Which importance score picks the best cubic operators

Example 1: oxamide with its O6–C4–N5–H9 dihedral at 30°, in the valence orbitals of 6-31G

Oxamide (C₂H₄N₂O₂, SMILES NC(=O)C(N)=O, with its heavy atoms numbered from the left), turned about its C4–N5 bond so that the dihedral O6–C4–N5–H9 is 30° (from 0°). Its nuclei are fixed at these points, in Å:
N1 0.004 −0.795 −1.584
C2 0.007 0.236 −0.733
O3 0.02 1.415 −1.026
C4 −0.007 −0.236 0.733
N5 −0.003 0.795 1.584
O6 −0.019 −1.415 1.026
H7 −0.007 −1.724 −1.191
H8 0.012 −0.657 −2.581
H9 0.418 0.726 2.495
H10 −0.441 1.651 1.28
We keep 34 electrons in 28 localized RHF/6-31G valence orbitals, freeze 12 core electrons and leave out everything beyond the span of the intrinsic atomic orbitals (built on a minimal ANO-RCC basis). Filled in Hartree–Fock: 1 = p(N1), 2 = σ(N1–C2), 3 = σ(N1–H7), 4 = σ(N1–H8), 5 = σ(C2–O3), 6 = π(C2–O3), 7 = σ(C2–C4), 8 = sp(O3), 9 = p(O3), 10 = σ(C4–N5), 11 = σ(C4–O6), 12 = π(C4–O6), 13 = p(N5), 14 = σ(N5–H9), 15 = σ(N5–H10), 16 = sp(O6), 17 = p(O6). Empty: 18 = σ*(N1–C2), 19 = π*(N1–C2–O3), 20 = σ*(N1–H7), 21 = σ*(N1–H8), 22 = σ*(C2–O3), 23 = σ*(C2–C4), 24 = σ*(C4–N5), 25 = σ*(C4–O6), 26 = π*(C4–O6), 27 = σ*(N5–H9), 28 = σ*(N5–H10).

H is the Hamiltonian in these orbitals, defined by its integrals rounded to doubles, and E₀ is its lowest singlet energy, in this finite basis and not the continuum. Energies are in millihartree, measured from the Hartree–Fock energy, rounded to −336.56166 hartree. Hartree–Fock means the solution that our iterations reach, which need not be the lowest. Bounds are proved, rounding errors included, and other numbers are only computed. The bounds are rounded outwards, and the windows between them come from the printed numbers. A solve can stop short of its optimum, usually by under 0.1 millihartree, so two solves of the same program can differ slightly.

A lower bound L comes from a semidefinite program that writes H − L as a sum of squares, plus terms that vanish at this electron number and spin. The P, Q and G conditions supply the squares O†O in which O is a sum of terms a_p a_q (P), of terms a†_p a†_q (Q), or of terms a†_p a_q and a constant (G). The T2′ condition supplies (C + u)†(C + u) + (C + v)(C + v)†, whose three-body parts cancel. Here C is a sum of cubic terms a†_p a_q a_r, and u and v are sums of single annihilators. We use the doublet part of T2′, in which C has spin ½ and is a sum of terms E_pq a_r, where E_pq = a†_p↑ a_q↑ + a†_p↓ a_q↓. The dual program minimizes the energy over one- and two-electron density matrices that give the vanishing terms a zero mean and no allowed square a negative one. No real state need have these relaxed density matrices. A square's mean is a quadratic form in its coefficients, so each condition says that this form's matrix has no negative eigenvalue. To write it, we normal-order the terms with respect to Hartree–Fock, and count distinct products of spin-orbital operators as orthonormal.

An upper bound comes from a trial state, for which we try two or more choices of orbitals and starting point, suggested by a rough solve with T2′, and keep the most promising. Apart from the bound, we compute the state's second-order perturbation correction, from a random sample of its terms if there are too many to sum.

A selected-CI trial state of about 1 million determinants in localized orbitals gives E₀ ≤ −338.8, and second-order perturbation theory would lower its energy by 3.4. P, Q and G give E₀ ≥ −458.8, so the window between the bounds is 120.0 wide.

The whole T2′ matrix has rows for 28³ = 21952 index triples pqr. It gives E₀ ≥ −346.2, a window of 7.4. We now start from no triples, and add them in batches. In each round every score below proposes the remaining triples that it ranks highest, we solve with each proposal, and we keep the one that gains most. The batches' sizes are drawn at random, first as 2% to 4% of all triples and then as 45% to 90% of those that we have, and rounded to one figure. We stop once we have 97% of the whole matrix's gain, or when the next batch, before rounding, would take us past 70% of its triples. The triples pqr and prq go together, with the larger of their scores. We work out the scores with energies in hartree, and add 10⁻⁷ d_p d_q d_r to break ties. Here d_p is how far the trial state's occupation of p lies from Hartree–Fock's.
- occupied indices: how many of p, q and r are occupied in Hartree–Fock.
- occupied annihilators: how many of q and r are occupied in Hartree–Fock.
- integrals: the sum of (pq|sr)² over s ≠ r.
- amplitudes: the sum over s of the squared first-order amplitude (pq|sr)/(|f_p − f_q| + |f_s − f_r|), with f the diagonal of the spin-averaged Fock matrix, when q and r are occupied and p and s empty or the reverse.
- eigenvectors: the squared coefficient of the triple in the ten lowest eigenvectors of the whole T2′ matrix at the present relaxed density matrices, each weighted by the size of its eigenvalue, and averaged over pqr and prq.
- weighted eigenvectors: the triple's diagonal element in the whole T2′ matrix at the present relaxed density matrices, times its squared coefficient in the ten lowest eigenvectors, each weighted by the size of its eigenvalue, and averaged over pqr and prq.

In order of the orbitals, d = 0.022, 0.020, 0.020, 0.020, 0.019, 0.050, 0.025, 0.004, 0.011, 0.020, 0.018, 0.054, 0.020, 0.020, 0.020, 0.004, 0.010, 0.025, 0.072, 0.021, 0.021, 0.023, 0.031, 0.025, 0.024, 0.073, 0.021, 0.021.

Before trying a change, we find the lowest and the fifth-lowest eigenvalue of the enlarged T2′ matrix at the present relaxed density matrices, in thousandths. A negative eigenvalue is a violation, and any above −0.05 is shown as 0. For each proposal we also give its two highest triples, and its commonest patterns. A pattern such as e†ff says that p is an empty valence orbital and q and r are filled.

Round 1, with a batch of at most 500 triples.
score | highest triples | patterns | lowest eigenvalue | fifth
occupied indices | (12,12,12) (6,12,12) | f†ff 100% | −0.3 | 0
occupied annihilators | (26,12,12) (19,12,12) | e†ff 68%, f†ff 32% | 0 | 0
integrals | (16,26,16) (8,19,8) | f†fe 32%, f†ff 26%, e†fe 19% | −8.0 | −6.6
amplitudes | (26,12,12) (12,26,26) | e†ff 51%, f†ee 49% | −12.8 | −8.6
eigenvectors | (28,28,28) (20,20,20) | e†ee 41%, e†fe 17%, f†fe 16% | −17.0 | −10.6
weighted eigenvectors | (23,7,7) (7,23,23) | e†ff 57%, f†ee 29% | −20.5 | −12.0
Gains (here and below, from the unrounded bounds), largest first: weighted eigenvectors 29.8, amplitudes 20.2, eigenvectors 12.9, integrals 10.4, occupied indices 0.01, occupied annihilators 0.01.
The best proposal makes 500 triples and gives E₀ ≥ −429.0, a window of 90.2.

Round 2, with a batch of at most 300 triples.
score | highest triples | patterns | lowest eigenvalue | fifth
occupied indices | (12,12,12) (6,12,12) | f†ff 100% | −3.0 | −1.9
occupied annihilators | (19,12,12) (26,12,6) | e†ff 54%, f†ff 46% | −4.3 | −1.8
integrals | (16,26,16) (8,19,8) | f†fe 39%, f†ff 28%, e†fe 21% | −7.4 | −5.3
amplitudes | (6,19,19) (1,19,19) | f†ee 64%, e†ff 36% | −4.0 | −3.1
eigenvectors | (28,28,15) (21,21,21) | e†ee 51%, e†fe 21%, f†fe 18% | −14.3 | −11.0
weighted eigenvectors | (6,19,19) (11,26,25) | e†ff 58%, f†ee 21%, e†ee 13% | −13.1 | −6.9
Gains, largest first: integrals 18.4, weighted eigenvectors 12.2, eigenvectors 12.1, amplitudes 10.7, occupied annihilators 3.0, occupied indices 2.0.
The best proposal makes 799 triples and gives E₀ ≥ −410.6, a window of 71.8.

Round 3, with a batch of at most 400 triples.
score | highest triples | patterns | lowest eigenvalue | fifth
occupied indices | (6,12,12) (12,12,6) | f†ff 100% | −3.1 | −1.9
occupied annihilators | (19,12,12) (26,12,6) | e†ff 63%, f†ff 37% | −4.4 | −2.5
integrals | (7,25,7) (7,22,7) | f†ff 36%, f†fe 27%, e†fe 25% | −6.7 | −4.4
amplitudes | (1,19,19) (2,19,18) | f†ee 58%, e†ff 42% | −5.6 | −3.0
eigenvectors | (27,27,27) (22,26,22) | e†ee 41%, e†fe 28%, f†fe 17% | −13.3 | −10.9
weighted eigenvectors | (26,13,12) (19,6,1) | e†ff 50%, f†ee 24%, e†ee 19% | −13.1 | −10.1
Gains, largest first: integrals 14.1, amplitudes 13.3, weighted eigenvectors 12.7, eigenvectors 8.9, occupied annihilators 4.5, occupied indices 2.2.
The best proposal makes 1198 triples and gives E₀ ≥ −396.6, a window of 57.8.

Round 4, with a batch of at most 800 triples.
score | highest triples | patterns | lowest eigenvalue | fifth
occupied indices | (6,12,12) (12,12,6) | f†ff 100% | −5.1 | −2.0
occupied annihilators | (19,12,12) (26,12,6) | e†ff 65%, f†ff 35% | −5.6 | −3.5
integrals | (13,13,12) (18,18,8) | f†fe 29%, e†fe 29%, f†ff 23% | −8.7 | −7.0
amplitudes | (9,23,19) (9,19,18) | f†ee 50%, e†ff 50% | −6.2 | −4.3
eigenvectors | (12,12,6) (6,12,6) | e†ee 32%, e†fe 28%, f†fe 28% | −14.0 | −10.3
weighted eigenvectors | (12,12,6) (6,12,6) | e†ff 57%, f†ee 16%, e†ee 11% | −16.6 | −11.0
Gains, largest first: amplitudes 19.5, weighted eigenvectors 17.3, integrals 14.2, eigenvectors 9.2, occupied annihilators 5.3, occupied indices 1.8.
The best proposal makes 1998 triples and gives E₀ ≥ −377.1, a window of 38.3.

Round 5, with a batch of at most 1000 triples.
score | highest triples | patterns | lowest eigenvalue | fifth
occupied indices | (6,12,12) (12,12,6) | f†ff 100% | −7.1 | −1.8
occupied annihilators | (6,12,12) (12,12,6) | e†ff 51%, f†ff 49% | −5.5 | −2.1
integrals | (13,13,12) (18,18,8) | f†fe 33%, e†fe 29%, f†ff 26% | −8.7 | −6.9
amplitudes | (16,25,20) (20,6,5) | e†ff 58%, f†ee 42% | −3.7 | −2.6
eigenvectors | (6,12,6) (21,26,21) | e†fe 31%, e†ee 29%, f†fe 27% | −13.8 | −10.1
weighted eigenvectors | (6,12,6) (21,26,21) | e†ff 38%, e†fe 21%, e†ee 15% | −14.2 | −9.8
Gains, largest first: integrals 12.4, weighted eigenvectors 11.1, eigenvectors 9.3, amplitudes 8.5, occupied annihilators 2.6, occupied indices 2.0.
The best proposal makes 2998 triples and gives E₀ ≥ −364.7, a window of 25.9.

Round 6, with a batch of at most 2000 triples.
score | highest triples | patterns | lowest eigenvalue | fifth
occupied indices | (6,12,12) (12,6,6) | f†ff 100% | −2.7 | −1.8
occupied annihilators | (6,12,12) (12,6,6) | f†ff 55%, e†ff 45% | −2.8 | −1.7
integrals | (14,15,13) (6,11,6) | f†fe 36%, e†fe 31%, f†ff 20% | −5.6 | −4.3
amplitudes | (16,25,20) (20,6,5) | e†ff 60%, f†ee 40% | −2.7 | −2.0
eigenvectors | (28,28,20) (20,28,20) | f†fe 29%, e†ee 28%, e†fe 26% | −6.9 | −5.3
weighted eigenvectors | (28,28,20) (20,28,20) | e†ff 32%, e†fe 19%, e†ee 17% | −7.1 | −5.9
Gains, largest first: weighted eigenvectors 9.4, amplitudes 9.4, integrals 7.3, eigenvectors 5.4, occupied annihilators 3.8, occupied indices 2.0.
The best proposal makes 4997 triples and gives E₀ ≥ −355.3, a window of 16.5.

Round 7, with a batch of at most 3000 triples.
score | highest triples | patterns | lowest eigenvalue | fifth
occupied indices | (7,12,12) (6,12,7) | f†ff 100% | −1.5 | −1.0
occupied annihilators | (19,12,4) (26,14,6) | f†ff 63%, e†ff 37% | −1.7 | −1.2
integrals | (14,15,13) (6,11,6) | f†fe 38%, e†fe 28%, f†ff 20% | −2.0 | −1.6
amplitudes | (16,25,20) (8,23,18) | e†ff 59%, f†ee 41% | −1.1 | −0.9
eigenvectors | (5,6,1) (11,13,12) | f†fe 41%, f†ff 27%, e†fe 23% | −2.5 | −2.0
weighted eigenvectors | (7,12,12) (10,12,12) | f†fe 26%, f†ff 18%, e†ff 18% | −2.8 | −2.3
Gains, largest first: weighted eigenvectors 5.8, integrals 5.2, amplitudes 4.2, eigenvectors 3.5, occupied annihilators 2.5, occupied indices 1.6.
The best proposal makes 7997 triples and gives E₀ ≥ −349.5, a window of 10.7.

So 36% of the triples gain 109.3 of the possible 112.6, or 97%.

Example 2: uracil with its C3–H9 bond stretched to 1.45 Å, in the valence orbitals of 6-31G

The definitions and methods carry over from above, with every symbol now referring to this example.

Uracil (C₄H₄N₂O₂, SMILES O=c1cc[nH]c(=O)[nH]1, with its heavy atoms numbered from the left), with its C3–H9 bond stretched from 1.08 to 1.45 Å. Its nuclei are fixed at these points, in Å:
O1 −0.985 −2.302 0
C2 −0.341 −1.28 0
C3 1.108 −1.172 0
C4 1.697 0.035 0
N5 0.968 1.186 0
C6 −0.416 1.206 0
O7 −1.044 2.234 0
N8 −0.986 −0.041 0
H9 1.874 −2.403 0
H10 2.77 0.157 0
H11 1.421 2.089 0
H12 −2 −0.063 0
We keep 42 electrons in 36 localized RHF/6-31G valence orbitals, freeze 16 core electrons and leave out everything beyond the span of the intrinsic atomic orbitals (built on a minimal ANO-RCC basis). Filled in Hartree–Fock: 1 = sp(O1), 2 = p(O1), 3 = σ(O1–C2), 4 = πz(O1–C2), 5 = σ(C2–C3), 6 = σ(C2–N8), 7 = σ(C3–C4), 8 = πz(C3–C4), 9 = σ(C3–H9), 10 = σ(C4–N5), 11 = σ(C4–H10), 12 = pz(N5), 13 = σ(N5–C6), 14 = σ(N5–H11), 15 = σ(C6–O7), 16 = πz(C6–O7), 17 = σ(C6–N8), 18 = sp(O7), 19 = p(O7), 20 = pz(N8), 21 = σ(N8–H12). Empty: 22 = σ*(O1–C2), 23 = πz*(O1–C2), 24 = σ*(C2–C3), 25 = σ*(C2–N8), 26 = σ*(C3–C4), 27 = πz*(C3–C4), 28 = σ*(C3–H9), 29 = σ*(C4–N5), 30 = σ*(C4–H10), 31 = σ*(N5–C6), 32 = σ*(N5–H11), 33 = σ*(C6–O7), 34 = πz*(C6–O7), 35 = σ*(C6–N8), 36 = σ*(N8–H12).

Energies are in millihartree, measured from the Hartree–Fock energy, rounded to −412.22063 hartree.

A selected-CI trial state of about 1 million determinants in localized orbitals gives E₀ ≤ −468.1, and second-order perturbation theory would lower its energy by 11.1. P, Q and G give E₀ ≥ −680.3, so the window between the bounds is 212.2 wide.

The whole T2′ matrix has rows for 36³ = 46656 index triples pqr. It gives E₀ ≥ −490.5, a window of 22.4. We now start from no triples, and add them in batches. Here d_p is how far the trial state's occupation of p lies from Hartree–Fock's, and Γ_ps,qr = Σ_στ ⟨a†_pσ a†_sτ a_rτ a_qσ⟩ is the two-electron density matrix.
- least change: the least of d_p, d_q and d_r.
- relaxed Γ: the sum of Γ_ps,qr² over s in the present relaxed density matrices, for p and s different from q and r.
- trial Γ: the sum of Γ_ps,qr² over s in the trial state, for p and s different from q and r.
- discrepancy: the sum over s of the squared difference between the present relaxed Γ_ps,qr and the trial state's.

In order of the orbitals, d = 0.004, 0.010, 0.018, 0.054, 0.021, 0.020, 0.019, 0.063, 0.053, 0.020, 0.021, 0.022, 0.020, 0.020, 0.017, 0.041, 0.020, 0.004, 0.011, 0.023, 0.020, 0.022, 0.066, 0.022, 0.027, 0.019, 0.074, 0.053, 0.022, 0.020, 0.025, 0.020, 0.021, 0.063, 0.025, 0.021.

Round 1, with a batch of at most 1000 triples.
score | highest triples | patterns | lowest eigenvalue | fifth
least change | (27,27,27) (23,27,27) | e†fe 29%, e†ee 22%, f†fe 19% | −12.1 | −7.7
integrals | (1,23,1) (1,4,1) | f†fe 27%, f†ff 25%, e†fe 22% | −13.7 | −10.3
amplitudes | (8,27,27) (27,8,8) | e†ff 51%, f†ee 49% | −18.5 | −14.7
relaxed Γ | (9,28,28) (28,9,9) | f†ee 49%, e†ff 48% | −19.5 | −16.2
trial Γ | (9,28,28) (28,9,9) | e†ff 49%, f†ee 45% | −16.3 | −11.6
discrepancy | (1,27,1) (18,27,18) | f†ff 37%, f†fe 27%, e†ff 18% | −8.9 | −1.9
weighted eigenvectors | (27,8,8) (8,27,27) | e†ff 54%, f†ee 35% | −34.5 | −18.6
Gains (here and below, from the unrounded bounds), largest first: amplitudes 37.3, relaxed Γ 36.4, integrals 25.6, trial Γ 25.0, weighted eigenvectors 24.5, discrepancy 1.2, least change 1.0.
The best proposal makes 1000 triples and gives E₀ ≥ −643.1, a window of 175.0.

Round 2, with a batch of at most 500 triples.
score | highest triples | patterns | lowest eigenvalue | fifth
least change | (27,27,27) (23,27,27) | e†fe 28%, f†fe 26%, e†ee 18% | −22.6 | −12.3
integrals | (1,23,1) (1,4,1) | f†fe 38%, f†ff 24%, e†fe 22% | −16.0 | −10.1
amplitudes | (27,16,12) (27,16,16) | e†ff 55%, f†ee 45% | −8.0 | −5.8
relaxed Γ | (7,27,23) (5,27,23) | e†ff 49%, f†ee 47% | −13.1 | −10.4
trial Γ | (23,22,4) (27,26,8) | e†ff 40%, f†ee 30%, f†fe 15% | −8.7 | −7.1
discrepancy | (18,23,18) (1,23,1) | f†ff 44%, f†fe 35%, e†ff 11% | −20.2 | −9.9
weighted eigenvectors | (27,27,27) (27,34,27) | e†ff 59%, f†ee 18% | −30.9 | −15.6
Gains, largest first: integrals 42.1, relaxed Γ 22.1, trial Γ 18.6, weighted eigenvectors 17.4, amplitudes 16.0, discrepancy 12.8, least change 9.0.
The best proposal makes 1500 triples and gives E₀ ≥ −601.0, a window of 132.9.

Round 3, with a batch of at most 900 triples.
score | highest triples | patterns | lowest eigenvalue | fifth
least change | (27,27,27) (23,27,27) | e†fe 31%, e†ee 23%, f†fe 20% | −18.9 | −11.7
integrals | (13,27,13) (25,25,23) | f†ff 31%, e†fe 27%, f†fe 24% | −18.1 | −14.4
amplitudes | (27,16,12) (27,16,16) | e†ff 53%, f†ee 47% | −7.4 | −5.5
relaxed Γ | (7,27,23) (5,27,23) | e†ff 50%, f†ee 49% | −11.4 | −9.8
trial Γ | (9,28,8) (28,27,9) | e†ff 40%, f†ee 35%, e†fe 13% | −7.8 | −6.4
discrepancy | (18,23,18) (12,12,8) | f†ff 37%, f†fe 29%, e†ff 20% | −16.0 | −10.0
weighted eigenvectors | (34,34,34) (23,27,23) | e†ff 59%, f†ee 24% | −28.2 | −18.1
Gains, largest first: integrals 30.5, trial Γ 26.7, relaxed Γ 24.3, weighted eigenvectors 23.3, amplitudes 23.0, discrepancy 18.9, least change 10.3.
The best proposal makes 2399 triples and gives E₀ ≥ −570.5, a window of 102.4.

Round 4, with a batch of at most 1000 triples.
score | highest triples | patterns | lowest eigenvalue | fifth
least change | (23,27,27) (27,23,23) | e†fe 32%, e†ee 22%, f†fe 20% | −8.6 | −5.8
integrals | (19,29,19) (24,25,5) | f†fe 32%, e†fe 30%, f†ff 22% | −16.0 | −9.3
amplitudes | (27,16,12) (27,16,16) | e†ff 53%, f†ee 47% | −5.9 | −4.1
relaxed Γ | (7,27,23) (5,27,23) | e†ff 51%, f†ee 48% | −8.3 | −6.4
trial Γ | (9,28,8) (28,27,9) | e†ff 48%, f†ee 42% | −6.4 | −4.6
discrepancy | (18,23,18) (18,27,18) | f†fe 37%, f†ff 27%, e†ff 24% | −13.0 | −9.3
weighted eigenvectors | (34,34,27) (27,34,27) | e†ff 61%, f†ee 23% | −21.0 | −14.6
Gains, largest first: relaxed Γ 24.0, trial Γ 23.7, amplitudes 23.3, weighted eigenvectors 18.2, integrals 16.3, discrepancy 13.0, least change 6.2.
The best proposal makes 3399 triples and gives E₀ ≥ −546.5, a window of 78.4.

Round 5, with a batch of at most 3000 triples.
score | highest triples | patterns | lowest eigenvalue | fifth
least change | (23,27,27) (27,23,23) | e†fe 32%, e†ee 24%, f†fe 21% | −12.7 | −9.9
integrals | (19,29,19) (24,25,5) | f†fe 33%, e†fe 31%, f†ff 22% | −19.5 | −15.2
amplitudes | (27,16,16) (34,16,10) | e†ff 57%, f†ee 43% | −5.0 | −4.0
relaxed Γ | (27,16,9) (16,27,25) | e†ff 49%, f†ee 46% | −6.8 | −5.7
trial Γ | (10,27,26) (26,10,8) | e†ff 45%, f†ee 32%, f†fe 12% | −6.1 | −5.0
discrepancy | (18,23,18) (18,27,18) | f†fe 31%, e†ff 26%, f†ff 20% | −18.7 | −14.4
weighted eigenvectors | (34,34,28) (28,34,28) | e†ff 43%, e†fe 19%, e†ee 14% | −22.9 | −18.4
Gains, largest first: integrals 26.3, trial Γ 24.8, weighted eigenvectors 22.6, relaxed Γ 22.1, amplitudes 20.6, discrepancy 17.4, least change 11.9.
The best proposal makes 6399 triples and gives E₀ ≥ −520.1, a window of 52.0.

Round 6, with a batch of at most 3000 triples.
score | highest triples | patterns | lowest eigenvalue | fifth
least change | (23,34,27) (27,34,23) | e†fe 32%, e†ee 25%, f†fe 18% | −3.3 | −2.8
integrals | (9,8,7) (21,36,4) | f†fe 31%, e†fe 28%, f†ff 15% | −4.5 | −2.9
amplitudes | (27,16,16) (34,16,10) | e†ff 57%, f†ee 43% | −2.7 | −2.4
relaxed Γ | (4,34,25) (16,35,23) | e†ff 52%, f†ee 48% | −3.6 | −2.8
trial Γ | (10,27,26) (26,10,8) | e†ff 51%, f†ee 37% | −3.0 | −2.5
discrepancy | (9,19,9) (27,27,18) | e†ff 40%, f†ee 29%, f†fe 22% | −4.0 | −2.9
weighted eigenvectors | (28,34,9) (34,23,23) | e†ff 36%, f†ee 18%, e†fe 15% | −7.9 | −5.3
Gains, largest first: amplitudes 16.7, relaxed Γ 16.4, trial Γ 16.4, discrepancy 13.6, integrals 11.9, weighted eigenvectors 11.7, least change 4.9.
The best proposal makes 9399 triples and gives E₀ ≥ −503.5, a window of 35.4.

Round 7, with a batch of at most 7000 triples.
score | highest triples | patterns | lowest eigenvalue | fifth
least change | (23,34,27) (27,34,23) | e†fe 32%, f†fe 25%, e†ee 19% | −4.5 | −3.4
integrals | (9,8,7) (21,36,4) | f†fe 37%, e†fe 32%, f†ff 19% | −5.4 | −4.2
amplitudes | (34,17,10) (11,35,26) | e†ff 55%, f†ee 35% | −2.7 | −2.2
relaxed Γ | (22,20,8) (36,20,8) | e†ff 37%, f†ee 28%, f†fe 15% | −4.6 | −3.8
trial Γ | (9,28,4) (34,27,20) | e†ff 28%, f†fe 27%, e†fe 21% | −3.1 | −2.6
discrepancy | (27,27,18) (9,19,9) | f†fe 29%, e†ff 28%, f†ee 20% | −4.0 | −2.9
weighted eigenvectors | (34,27,16) (8,27,16) | e†fe 26%, f†fe 25%, f†ff 19% | −7.9 | −5.7
Gains, largest first: integrals 8.3, relaxed Γ 7.8, trial Γ 7.8, weighted eigenvectors 7.1, discrepancy 6.8, least change 5.1, amplitudes 4.8.
The best proposal makes 16399 triples and gives E₀ ≥ −495.1, a window of 27.0.

So 35% of the triples gain 185.2 of the possible 189.8, or 98%.

Example 3: glycolonitrile with its C3–N bond stretched to 1.35 Å, in the valence orbitals of 6-31G

The definitions and methods carry over from above, with every symbol now referring to this example.

Glycolonitrile (C₂H₃NO, SMILES OCC#N, with its heavy atoms numbered from the left), with its C3–N bond stretched from 1.14 to 1.35 Å. Its nuclei are fixed at these points, in Å:
O 0.101 −0.431 −1.54
C2 −0.038 0.609 −0.604
C3 0.007 0.143 0.771
N 0.017 −0.343 2.03
H5 −0.553 −1.118 −1.365
H6 −0.983 1.161 −0.747
H7 0.799 1.294 −0.777
We keep 22 electrons in 19 localized RHF/6-31G valence orbitals, freeze 8 core electrons and leave out everything beyond the span of the intrinsic atomic orbitals (built on a minimal ANO-RCC basis). Filled in Hartree–Fock: 1 = sp(O), 2 = p(O), 3 = σ(O–C2), 4 = σ(O–H5), 5 = σ(C2–C3), 6 = σ(C2–H6), 7 = σ(C2–H7), 8 = σ(C3–N), 9 = π(C3–N), 10 = π′(C3–N), 11 = sp(N). Empty: 12 = σ*(O–C2), 13 = σ*(O–H5), 14 = σ*(C2–C3), 15 = σ*(C2–H6), 16 = σ*(C2–H7), 17 = σ*(C3–N), 18 = π*(C3–N), 19 = π*′(C3–N).

Energies are in millihartree, measured from the Hartree–Fock energy, rounded to −206.59546 hartree.

A selected-CI trial state of about 1 million determinants in localized orbitals gives E₀ ≤ −293.4, and second-order perturbation theory would lower its energy by 0.40. P, Q and G give E₀ ≥ −365.6, so the window between the bounds is 72.2 wide.

The whole T2′ matrix has rows for 19³ = 6859 index triples pqr. It gives E₀ ≥ −297.4, a window of 4.0. We now start from no triples, and add them in batches. Here d_p is how far the trial state's occupation of p lies from Hartree–Fock's, and Γ_ps,qr = Σ_στ ⟨a†_pσ a†_sτ a_rτ a_qσ⟩ is the two-electron density matrix.
- product: d_p d_q d_r.
- occupied annihilators: how many of q and r are occupied in Hartree–Fock.
- relaxed Γ: the sum of Γ_ps,qr² over s in the present relaxed density matrices, for p and s different from q and r.
- random: a random number.

In order of the orbitals, d = 0.006, 0.004, 0.027, 0.022, 0.024, 0.024, 0.024, 0.032, 0.108, 0.107, 0.013, 0.031, 0.024, 0.026, 0.025, 0.024, 0.036, 0.114, 0.111.

Round 1, with a batch of at most 200 triples.
score | highest triples | patterns | lowest eigenvalue | fifth
product | (18,18,18) (18,19,18) | e†fe 28%, f†fe 21%, e†ee 16% | −5.7 | −3.1
occupied annihilators | (18,9,9) (18,10,9) | e†ff 51%, f†ff 49% | −1.6 | 0
integrals | (1,12,1) (1,3,1) | f†fe 30%, e†fe 22%, f†ff 16% | −7.7 | −4.7
relaxed Γ | (18,9,9) (9,18,18) | e†ff 46%, f†ee 42% | −11.1 | −3.6
weighted eigenvectors | (10,19,19) (19,10,10) | e†ff 46%, f†ee 37% | −13.3 | −6.5
random | (1,10,10) (15,13,1) | f†fe 26%, e†fe 21%, f†ff 18% | −1.3 | 0
Gains (here and below, from the unrounded bounds), largest first: weighted eigenvectors 6.4, relaxed Γ 4.6, integrals 3.7, product 0.56, random 0.03, occupied annihilators 0.02.
The best proposal makes 199 triples and gives E₀ ≥ −359.2, a window of 65.8.

Round 2, with a batch of at most 200 triples.
score | highest triples | patterns | lowest eigenvalue | fifth
product | (18,19,18) (19,18,18) | e†fe 27%, f†fe 26%, e†ee 20% | −6.3 | −4.6
occupied annihilators | (19,9,9) (18,10,10) | f†ff 52%, e†ff 48% | −3.6 | −2.3
integrals | (1,12,1) (1,3,1) | f†fe 34%, e†fe 25%, f†ff 22% | −7.8 | −6.0
relaxed Γ | (12,3,2) (12,4,3) | f†ee 53%, e†ff 39% | −10.6 | −6.3
weighted eigenvectors | (11,17,17) (19,19,14) | e†ff 42%, f†ee 38% | −14.2 | −10.5
random | (15,1,1) (4,12,3) | f†fe 26%, f†ff 20%, e†fe 18% | −4.8 | −2.7
Gains, largest first: relaxed Γ 11.2, integrals 11.2, weighted eigenvectors 11.0, product 3.2, random 1.9, occupied annihilators 1.4.
The best proposal makes 399 triples and gives E₀ ≥ −348.0, a window of 54.6.

Round 3, with a batch of at most 300 triples.
score | highest triples | patterns | lowest eigenvalue | fifth
product | (18,19,18) (19,18,18) | e†fe 35%, e†ee 23%, f†fe 18% | −10.0 | −6.1
occupied annihilators | (19,9,9) (18,10,10) | f†ff 55%, e†ff 45% | −5.0 | −3.3
integrals | (1,12,1) (1,3,1) | f†fe 33%, f†ff 30%, e†fe 21% | −11.9 | −7.0
relaxed Γ | (17,5,5) (5,17,17) | f†ee 52%, e†ff 46% | −9.4 | −6.9
weighted eigenvectors | (19,19,14) (9,9,9) | e†ff 28%, f†ee 23%, e†ee 16% | −18.4 | −12.8
random | (13,8,5) (12,17,14) | f†fe 31%, e†fe 21%, f†ff 21% | −12.6 | −4.3
Gains, largest first: integrals 18.7, weighted eigenvectors 14.9, relaxed Γ 12.2, product 6.1, random 4.4, occupied annihilators 2.7.
The best proposal makes 699 triples and gives E₀ ≥ −329.3, a window of 35.9.

Round 4, with a batch of at most 600 triples.
score | highest triples | patterns | lowest eigenvalue | fifth
product | (18,19,18) (19,18,18) | e†fe 29%, f†fe 26%, e†ee 16% | −10.3 | −7.6
occupied annihilators | (19,9,9) (18,10,10) | f†ff 56%, e†ff 44% | −11.7 | −4.7
integrals | (8,10,8) (10,8,8) | e†fe 28%, f†fe 28%, f†ff 26% | −16.7 | −10.3
relaxed Γ | (18,10,10) (10,18,18) | e†ff 48%, f†ee 47% | −7.7 | −5.9
weighted eigenvectors | (10,18,18) (18,10,10) | e†ff 30%, f†ee 20%, e†fe 17% | −19.7 | −16.1
random | (2,14,7) (11,5,4) | f†fe 33%, f†ff 22%, e†fe 20% | −11.4 | −3.8
Gains, largest first: relaxed Γ 16.5, weighted eigenvectors 14.8, integrals 13.9, product 6.8, random 5.3, occupied annihilators 4.9.
The best proposal makes 1298 triples and gives E₀ ≥ −312.8, a window of 19.4.

Round 5, with a batch of at most 1000 triples.
score | highest triples | patterns | lowest eigenvalue | fifth
product | (18,19,18) (19,19,18) | e†fe 32%, f†fe 27%, e†ee 19% | −10.8 | −8.3
occupied annihilators | (9,9,9) (10,9,9) | f†ff 68%, e†ff 32% | −12.7 | −5.3
integrals | (8,10,8) (10,8,8) | f†fe 33%, e†fe 33%, f†ff 22% | −18.4 | −12.1
relaxed Γ | (17,7,6) (13,7,6) | e†ff 39%, f†ee 21%, e†fe 18% | −9.5 | −6.8
weighted eigenvectors | (9,9,9) (13,19,13) | e†fe 27%, f†fe 26%, f†ff 20% | −20.2 | −15.8
random | (19,16,5) (9,13,3) | f†fe 34%, e†fe 26%, f†ff 18% | −9.1 | −6.3
Gains, largest first: integrals 10.5, weighted eigenvectors 7.9, relaxed Γ 7.0, product 5.9, random 4.7, occupied annihilators 3.4.
The best proposal makes 2298 triples and gives E₀ ≥ −302.3, a window of 8.9.

Round 6, with a batch of at most 2000 triples.
score | highest triples | patterns | lowest eigenvalue | fifth
product | (17,19,18) (18,19,17) | f†fe 29%, e†fe 27%, f†ff 15% | −3.7 | −3.0
occupied annihilators | (17,10,9) (18,10,8) | f†ff 51%, e†ff 25%, e†fe 13% | −3.2 | −2.4
integrals | (6,19,10) (17,15,8) | f†fe 33%, e†fe 26%, f†ff 20% | −3.5 | −2.7
relaxed Γ | (17,8,2) (2,17,14) | f†fe 26%, e†ff 25%, e†fe 22% | −3.5 | −2.8
weighted eigenvectors | (9,13,9) (18,18,13) | e†fe 26%, f†fe 25%, f†ff 16% | −4.3 | −3.4
random | (6,1,1) (1,7,4) | f†fe 34%, f†ff 23%, e†fe 20% | −2.5 | −1.8
Gains, largest first: relaxed Γ 4.0, integrals 3.8, weighted eigenvectors 3.6, occupied annihilators 3.2, product 2.6, random 2.5.
The best proposal makes 4297 triples and gives E₀ ≥ −298.3, a window of 4.9.

So 63% of the triples gain 67.3 of the possible 68.2, or 99%.